A spin glass with local fields on the honeycomb lattice, repeating every 24 sites

The infinite honeycomb lattice consists of the integer points (x, y) with x − y not divisible by 3, with metric R² = x² + xy + y². Spins σ = ±1 have H = −Σ J σσ′ − Σ η σ, with bonds on the pairs at R² = 1. The couplings have periods (4,4) and (−3,6). A cell's sites are a (1,0), b (0,1), c (2,1), d (0,2), e (1,2), f (3,2), g (−1,3), h (1,3), i (2,3), j (4,3), k (−1,4), l (0,4), m (2,4), n (3,4), o (−2,5), p (0,5), q (1,5), r (3,5), s (−1,6), t (1,6), u (2,6), v (0,7), w (2,7), x (1,8). Two letters name a bond, which may cross into the next cell. Unless listed, J = 1 and η = 0.

Sample 1: J = −1 on cv, jx, qt; η = −1 on q, t; η = 1 on w; η = −2 on j, u; η = 2 on a, c, d, i, m, x.
Sample 2: J = −1 on ab, cv, hi, uw; η = −1 on a, e, p; η = 1 on i; η = −2 on g, r, v; η = 2 on t, w.
Sample 3: J = −1 on ce, cs, dg, mn; η = −1 on o, x; η = 1 on h, j, l, t; η = −2 on w; η = 2 on g, u.
Sample 4: J = −1 on eh, gw, hl, wx; η = −1 on h, u; η = 1 on n; η = −2 on i, q.

Bound each sample's ground-state energy per cell, E₀, over all configurations of the infinite lattice.

Per cell, E = −S + 2W, where S is the sum of the strengths |J| and |η|, and W is that sum over the broken (positive) terms. A loop with a negative product of J, or a path [a…b] with a negative product of J and its two end fields, must break one of these terms. If such loops and paths are weighted so that those through each term add to at most its strength, their total weight is at most W. Those tried here repeat no letter, paths have at most 6 terms, and loops must close in the infinite lattice.

Sample 1 has S = 55. Its shortest candidates have 3 terms ([mq], [qt], [uw]), and the best weights give W ≥ 2. Breaking uw, q in every cell (a single letter is a field) would pay for these, but gives [aoj] no break. Allowing up to 4, 5 terms (9, 25 candidates) gives 4, 6.
The certificate puts weight 1 on [mq], [uw], [aoj], [jnm], [abru], [tvfx]. So E₀ ≥ −55 + 2·6 = −43.
Setting σ = −1 only on j, n, r, t, u, v breaks br, fv, jo, mn, uw, q, so W = 6 and E₀ = −43. The shortest loops and paths proved 33% of W.

Sample 2 has S = 50. Its shortest candidates have 3 terms ([gw], [tv]), and the best weights give W ≥ 2. Breaking gw, tv in every cell would pay for these, but gives [abr] no break. Allowing up to 4, 5, 6 terms (8, 17, 38 candidates) gives 6, 7, 8.
The certificate puts weight 1 on [aojxw]; 1/2 on [gw], [tv], [ecv], [ifv], [rut], [tuw], [imnr], abdecs, bdgwur, cspqtv, himqpl, [ehifv], [psabr], [rnmqt]. So E₀ ≥ −50 + 2·8 = −34.
Setting σ = +1 only on w breaks ab, cv, gw, hi, wx, i, t, so W = 8 and E₀ = −34. The shortest loops and paths proved 25% of W. A ground state can break terms with spare strength only at zero density, and here these are de, dg, eh, fx, gk, hl, jn, kl, ko, lp, g, p.

Sample 3 has S = 48. Its shortest candidates have 3 terms ([gw], [jo], [jx], [uw]), and the best weights give W ≥ 3. Breaking gw, uw, j in every cell would pay for these, but gives [gko] no break. Allowing up to 4, 5, 6 terms (10, 16, 44 candidates) gives 4, 5, 7.
The certificate puts weight 1 on [gw], [uw]; 1/2 on [jx], [jo], [lko], [gdeh], [tvfx], cspqtv, cehifv, fimnjx, mnrutq, [gdbru]. So E₀ ≥ −48 + 2·7 = −34.
Setting σ = −1 only on c breaks cv, dg, mn, o, w, x, so W = 7 and E₀ = −34. The shortest loops and paths proved 43% of W.

Sample 4 has S = 43. Its shortest candidates have 4 terms ([imn], [nmq], [nru]), and the best weights give W ≥ 1. Breaking n in every cell would pay for these, but gives [hlpq] no break. Allowing up to 5, 6 terms (5, 14 candidates) gives 2, 4.
The certificate puts weight 1 on [imn], [hlpq], bdgwur, cehifv. So E₀ ≥ −43 + 2·4 = −35.
Setting σ = +1 only on w breaks eh, hl, uw, n, so W = 4 and E₀ = −35. The shortest loops and paths proved 25% of W. Strength is spare on ab, ao, as, cs, de, fx, gk, jn, jo, jx, kl, ko, mq, nr, ps, qt, tu, tv, wx, i, q, u.

All this took 0.2 s.